A rational local energy for a linear potential in three dimensions

(a) A particle in three dimensions has H = −∇² + V with V = r/2 (ħ²/2m = 1). E₀ is its lowest energy. Bound E₀ by Barta's inequality, with a polynomial factor in the positive function, and by a trial state.
(b) E₀ is its lowest energy with angular momentum ℓ = 1. The rest is as in (a).
(c) E₀ is its lowest energy with angular momentum ℓ = 2. The rest is as in (a).

Bounds are rounded outwards (lower ones down, upper ones up). Gaps and percentages come from the rounded numbers as printed.

(a) The ground state has no node, so work among radial states. Here ∇²ψ = ψ″ + 2ψ′/r, with weight r².

If ψ > 0 and U = Hψ/ψ, the energy of any gψ is ∫ψ²(g′² + Ug²) with the same weight, so E₀ ≥ inf U.

Take ψ = φ = e^(−r/2). Then
  ψ′/φ = −1/2
  ∇²ψ/φ = 1/4 − 1/r
  U = r/2 − 1/4 + 1/r
  r(U − 79/68) = r²/2 − 24r/17 + 1 = (1/2)(r − 24/17)² + 1/289 ≥ 0
so E₀ ≥ 79/68 > 1.161.

Take ψ = (1 + r)φ with φ = e^(−r). Then
  ψ′/φ = −r
  ∇²ψ/φ = r − 3
  U = (r²/2 − r/2 + 3)/(1 + r)
  (r + 1)(U − 95/72) = r²/2 − 131r/72 + 121/72 = (1/2)(r − 11/6)² + r/72 ≥ 0
so E₀ ≥ 95/72 > 1.319.

Take ψ = (1 + r + r²)φ with φ = e^(−17r/12). Then
  ψ′/φ = −17r²/12 + 7r/12 − 5/12
  ∇²ψ/φ = 289r²/144 − 935r/144 + 337/144 − 5/(6r)
  U = (r³/2 − 217r²/144 + 1007r/144 − 337/144 + 5/(6r))/(1 + r + r²)
  r(r² + r + 1)(U − 17/12) = r⁴/2 − 421r³/144 + 803r²/144 − 541r/144 + 5/6 = (1/2)(r² − 421r/144 + 5/4)² + (2183/41472)(r − 36/37)² + 1/444 ≥ 0
so E₀ ≥ 17/12 > 1.416.

Upper bound. The mean energy of any trial state is at least E₀. The state ψ = e^(−a²r²/2) has ⟨rⁿ⁺²⟩/⟨rⁿ⟩ = (n + 3)/(2a²) and ⟨r⟩ = 2/(√π·a), and kinetic energy 3a²/2. So ⟨H⟩ = 3a²/2 + 1/(√π·a), which has a minimum near a = 0.573, and a = 7/12 gives E₀ ≤ 49/96 + 12/(7√π) < 1.478.

So 1.416 ≤ E₀ ≤ 1.478, a gap of 4.2% of the zero-point energy. Numerically (uncertified) E₀ ≈ 1.4729. On the same scale the lower bounds 1.161, 1.319 and 1.416 miss it by 21%, 10% and 3.9%, and the upper by 0.35%.

(b) Writing ψ = rYf(r), with Y a spherical harmonic, makes f a radial function in 5 dimensions, with ∇²f = f″ + 4f′/r and weight r⁴.

If f > 0 and U = Hf/f, the energy of any gf is ∫f²(g′² + Ug²) with the same weight, so E₀ ≥ inf U.

Take f = φ = e^(−2r/3). Then
  f′/φ = −2/3
  ∇²f/φ = 4/9 − 8/(3r)
  U = r/2 − 4/9 + 8/(3r)
  r(U − 167/90) = r²/2 − 23r/10 + 8/3 = (1/2)(r − 23/10)² + 13/600 ≥ 0
so E₀ ≥ 167/90 > 1.855.

Take f = (1 + r)φ with φ = e^(−r). Then
  f′/φ = −r
  ∇²f/φ = r − 5
  U = (r²/2 − r/2 + 5)/(1 + r)
  (r + 1)(U − 49/25) = r²/2 − 123r/50 + 76/25 = (1/2)(r − 123/50)² + 71/5000 ≥ 0
so E₀ ≥ 49/25 = 1.96.

Take f = (1 − r/16 + 5r²/6)φ with φ = e^(−17r/12). It is positive, as 5r²/6 − r/16 + 1 = (5/6)(r − 3/80)² + 2557/2560. Then
  f′/φ = −85r²/72 + 337r/192 − 71/48
  ∇²f/φ = 1445r²/864 − 22049r/2304 + 3131/288 − 71/(12r)
  U = (5r³/12 − 46r²/27 + 23201r/2304 − 3131/288 + 71/(12r))/(1 − r/16 + 5r²/6)
  r(40r² − 3r + 48)(U − 33/16) = 20r⁴ − 2957r³/18 + 11749r²/24 − 3725r/6 + 284 = 20(r² − 2957r/720 + 15/4)² + (13225/6336)(r − 132/115)² + 2041r²/17820 ≥ 0
so E₀ ≥ 33/16 > 2.062.

Upper bound. The state f = e^(−a²r²/2) has ⟨rⁿ⁺²⟩/⟨rⁿ⟩ = (n + 5)/(2a²) and ⟨r⟩ = 8/(3√π·a), and kinetic energy 5a²/2. So ⟨H⟩ = 5a²/2 + 4/(3√π·a), which has a minimum near a = 0.532, and a = 13/25 gives E₀ ≤ 169/250 + 100/(39√π) < 2.123.

So 2.062 ≤ E₀ ≤ 2.123, a gap of 2.9% of the height above the bottom of the well. Numerically (uncertified) E₀ ≈ 2.1175. On the same scale the lower bounds 1.855, 1.960 and 2.062 miss it by 12%, 7.4% and 2.6%, and the upper by 0.26%.

(c) Writing ψ = r²Yf(r), with Y a spherical harmonic, makes f a radial function in 7 dimensions, with ∇²f = f″ + 6f′/r and weight r⁶.

Take f = φ = e^(−r). Then
  f′/φ = −1
  ∇²f/φ = 1 − 6/r
  U = r/2 − 1 + 6/r
  r(U − 123/50) = r²/2 − 173r/50 + 6 = (1/2)(r − 173/50)² + 71/5000 ≥ 0
so E₀ ≥ 123/50 = 2.46.

Take f = (1 − 2r/3 + 5r²/6)φ with φ = e^(−3r/2). It is positive, as 5r²/6 − 2r/3 + 1 = (5/6)(r − 2/5)² + 13/15. Then
  f′/φ = −5r²/4 + 8r/3 − 13/6
  ∇²f/φ = 15r²/8 − 14r + 263/12 − 13/r
  U = (5r³/12 − 53r²/24 + 29r/2 − 263/12 + 13/r)/(1 − 2r/3 + 5r²/6)
  r(5r² − 4r + 6)(U − 21/8) = 5r⁴/2 − 211r³/8 + 195r²/2 − 589r/4 + 78 = (5/2)(r² − 211r/40 + 67/12)² + 37r²/1920 + r/96 + 19/288 ≥ 0
so E₀ ≥ 21/8 = 2.625.

Upper bound, from the last function. Averaging over the normalized φ², ⟨rⁿ⁺¹⟩/⟨rⁿ⟩ = (n + 7)/3, so ⟨r⟩ = 7/3, ⟨r²⟩ = 56/9, ⟨r³⟩ = 56/3, ⟨r⁴⟩ = 560/9 and ⟨r⁵⟩ = 6160/27. Then
  norm = ⟨25r⁴/36 − 10r³/9 + 19r²/9 − 4r/3 + 1⟩ = 3500/81 − 560/27 + 1064/81 − 28/9 + 1 = 2713/81
  kinetic = ⟨25r⁴/16 − 20r³/3 + 451r²/36 − 104r/9 + 169/36⟩ = 875/9 − 1120/9 + 6314/81 − 728/27 + 169/36 = 9221/324
  potential = ⟨25r⁵/72 − 5r⁴/9 + 19r³/18 − 2r²/3 + r/2⟩ = 19250/243 − 2800/81 + 532/27 − 112/27 + 7/6 = 29827/486
and E₀ ≤ (9221/324 + 29827/486)/(2713/81) = 87317/32556 < 2.6821.

So 2.6250 ≤ E₀ ≤ 2.6821, a gap of 2.1% of the height above the bottom of the well. Numerically (uncertified) E₀ ≈ 2.67619. On the same scale the lower bounds 2.4600 and 2.6250 miss it by 8.1% and 1.9%, and the upper by 0.22%.